Proving the ground-state spin of a ligand-bridged pair of ions of spin 1/2 and 1, with an extra electron as the hopping varies

The cluster has four orbitals and six electrons, with model parameters in eV:
- ion A: orbital d₁ at ε = 0; U = 4
- ligand L: orbital p at ε = 0; no interaction
- ion B: orbitals d₁ and d₂ at ε = −2.8; U = 4, J = 0.6
Each atom has Σ εᵢnᵢ + U Σ nᵢ↑nᵢ↓, plus Kanamori's (U − 5J/2)nᵢnⱼ − 2J Sᵢ·Sⱼ + J(c†ᵢ↑c†ᵢ↓cⱼ↓cⱼ↑ + h.c.) for each pair of its orbitals. The hopping −t Σσ (c†ᵢσ cⱼσ + h.c.) has t = 1.2 for A(d₁)–L(p) and B(d₁)–L(p).

Let H(λ) be this Hamiltonian with every hopping multiplied by λ. E(S) is the finite model's lowest energy with six electrons and total spin S. Which spin is lowest at each point of 0.4 ≤ λ ≤ 1?

Lower bounds are rounded down, intervals where the spin is proved are rounded inwards, and those that contain a crossing outwards. Percentages come from the printed intervals.

Values on a grid prove nothing in between, but each E is a minimum of functions linear in λ, and so is concave. It therefore lies above the chord through any two lower bounds, between their points, and below the straight line ⟨H(λ)⟩ of any one trial state, whose slope is that state's hopping energy per unit λ. The lower bounds below come from verified Cholesky factorizations (the numbers of multiplets are 10 for S = 0 and six for S = 1; 0.04 s in all), and the lines from the lowest state at each point, rounded upwards.

λ | E(0) ≥ | line above E(0) | E(1) ≥ | line above E(1)
0.4 | 0.5009 | 0.7073 − 0.5157λ | 0.4879 | 0.7062 − 0.5454λ
0.6 | 0.3662 | 0.8702 − 0.8397λ | 0.3557 | 0.8177 − 0.7699λ
0.7 | 0.2734 | 0.9869 − 1.0192λ | 0.2738 | 0.8805 − 0.8666λ
1 | −0.1158 | 1.4549 − 1.5705λ | −0.0230 | 1.0751 − 1.0979λ

The lines above E(0) from λ = 0.7 and 1 meet at λ ≈ 0.8489, at a height of 0.1217. The rival chord, under E(1), is at 0.1265 there and clears both ends too, so S = 0 on that whole interval. Between λ = 0.6 and 0.7, the chord under E(0) minus the line 0.8177 − 0.7699λ above E(1) goes from 0.01044 to −0.00537, which gives S = 1 from 0.6 up to 0.666. The points were chosen one at a time, each near the middle of a long stretch that was still open. Using every interval's chords and the lines from its two ends, they decide this much:

point added | proved | share of the range left open
0.4 and 1 | S = 1 on (0.4, 0.426); S = 0 on (0.872, 1) | 74%
0.6 | S = 1 on (0.4, 0.623); S = 0 on (0.852, 1) | 38%
0.7 | S = 1 on (0.4, 0.692); S = 0 on (0.699, 1) | 1.2%

The triplet and the singlet cross somewhere in 0.692 ≤ λ ≤ 0.699. At λ = 0.7 their lines' slopes are −0.8666 and −1.0192, so raising λ favours the singlet.